Sturmian bounds for LiH₄⁶⁺ as a piece of the face-centred cubic lattice

Nuclei 1–5, of charges 3, 1, 1, 1, 1, are fixed at (0,1,1), (1,1,0), (1,1,2), (2,0,0) and (2,2,2), in units of 1.2/√2. An electron in ℝ³, at distances r₁, …, r₅ from them, has H = −½Δ − 3/r₁ − 1/r₂ − 1/r₃ − 1/r₄ − 1/r₅ in atomic units. We enclose its ground energy E.

Bounds are rounded outwards (lower ones down, upper ones up), and the ratios Mv/v up for E's lower bound and down for its upper one. Gaps and percentages of −E come from the printed bounds.

The point group C₂ makes the sites within {2,3} and {4,5} equivalent. The table gives the distances Rᵢⱼ, the potential of the other charges Zⱼ, and ⟨H⟩ (rounded up) in each nucleus's own 1s orbital. Distances, overlaps and matrices are shown rounded, but used unrounded.
site | to 1 | to 2 | to 3 | to 4 | to 5 | Σ Zⱼ/Rᵢⱼ | 1s energy
1 | 0 | 1.2 | 1.2 | 2.08 | 2.08 | 2.63 | −7.12
2 | 1.2 | 0 | 1.70 | 1.2 | 2.08 | 4.40 | −4.16
4 | 2.08 | 1.2 | 2.08 | 0 | 2.4 | 3.17 | −3.40
Site 1 gives E ≤ −7.12, and merging all 7 units of charge gives E ≥ −24.5.

In the inner product of −½Δ + k²/2, k/rᵢ = Σₙ Pᵢₙ/n, where Pᵢₙ projects on the n² Sturmians of shell n about site i (hydrogen orbitals, all with exponent k). So H ≥ −k²/2 exactly when K = Σ ZᵢPᵢₙ/n is at most k (Birman–Schwinger). Past shell N, replacing 1/n by 1/(N+1) raises K and gives a lower bound on E, while replacing it by 0 gives an upper bound. As Σₙ Pᵢₙ = 1, either leaves a finite matrix.

For N = 1, K ≤ 3.5 + ½Σ ZᵢPᵢ₁, and that sum's nonzero eigenvalues are those of Mᵢⱼ = S(Rᵢⱼ)Zⱼ, with the overlap S(R) = (1+kR)e^(−kR). For a positive v, the top one lies between the least and greatest (Mv)ᵢ/vᵢ (Collatz–Wielandt). At k = 5.1, S(1.2) = 0.016, S(1.70) = 0.0017 and the rest are under 0.0005. Here are M, with its columns summed over equivalent sites, and a v:
M | 1 | 2,3 | 4,5 | v | Mv/v
1 | 3 | 0.031 | 0.001 | 1 | 3.032
2 | 0.047 | 1.002 | 0.016 | 1 | 1.065
4 | 0.001 | 0.016 | 1.000 | 1 | 1.017
So K ≤ 3.5 + 3.032/2 ≤ 5.1, and E ≥ −13.005.
For the upper bound, K ≥ Σ ZᵢPᵢ₁. At k = 3, S(1.2) = 0.126, S(1.70) = 0.037, S(2.08) = 0.014 and S(2.4) = 0.0061. Here are M, with its columns summed over equivalent sites, and a v:
M | 1 | 2,3 | 4,5 | v | Mv/v
1 | 3 | 0.251 | 0.028 | 6 | 3.041
2 | 0.377 | 1.037 | 0.140 | 1 | 3.299
4 | 0.043 | 0.140 | 1.006 | 0 | –
So K reaches 3.041 ≥ 3, and E ≤ −4.5.

More shells, with k tuned, give these bounds in interval arithmetic. Only functions invariant under C₂ are needed, as the ground state is positive.
N | functions | tail 7/(N+1) | lower | upper | gap/(−E) | time
1 | 3 | 7/2 | −12.6 | −4.6 | 112% | 10 ms
2 | 13 | 7/3 | −9.44 | −5.16 | 60% | 10 ms
3 | 36 | 7/4 | −8.24 | −5.88 | 33% | 20 ms
4 | 76 | 7/5 | −7.73 | −6.37 | 19% | 20 ms
6 | 229 | 1 | −7.38 | −6.88 | 7.0% | 60 ms
8 | 512 | 7/9 | −7.28 | −7.03 | 3.5% | 0.2 s
12 | 1628 | 7/13 | −7.215 | −7.126 | 1.2% | 2.7 s
From N = 8 to 12 the gap falls like N^−2.5. The upper bound passes site 1's −7.12 by N = 12. An uncertified Ritz calculation in 260 Gaussians gives −7.180.

A cut only misprices the weight beyond it. Here, uncertified, are the N = 12 trial state's weights ⟨Pᵢₙ⟩ in percent, the Gaussians' ⟨1/rᵢ⟩ = −∂E/∂Zᵢ, and the same derivative of the N = 2 lower bound.
site | n=1 | 2 | 3 | 4 | 5 | 6 | 7 | n>7 | ⟨1/rᵢ⟩ | at N=2
1 | 91.9 | 7.4 | 0.6 | 0.1 | <0.1 | <0.1 | <0.1 | <0.1 | 2.94 | 4.26
2 | 2.3 | 12.7 | 30.8 | 25.1 | 8.6 | 5.9 | 3.2 | 11.4 | 0.876 | 1.45
4 | <0.1 | 0.5 | 3.7 | 13.4 | 23.5 | 18.3 | 9.1 | 31.5 | 0.498 | 1.42
So ⟨−½Δ⟩ ≈ −7.180 + 3×2.94 + 2×0.876 + 2×0.498 ≈ 4.4. Cutting only some sites from 8 shells to 2 drops the lower bound from −7.276 to −8.477 for {4,5} (17% of −E), −7.928 for {2,3} (9.1%) and −7.277 for {1} (0.014%).

Taking one nucleus away, with the others fixed, releases its repulsion less the rise in E:
removed | N | new E | repulsion lost | net energy released
1 | 11 | [−2.5853, −2.5817] | [7.886, 7.887] | [3.252, 3.347]
2 | 8 | [−6.42, −6.19] | [4.403, 4.404] | [3.37, 3.70]
4 | 8 | [−6.75, −6.58] | [3.174, 3.175] | [2.53, 2.80]
Losing nucleus 2 provably releases most among these.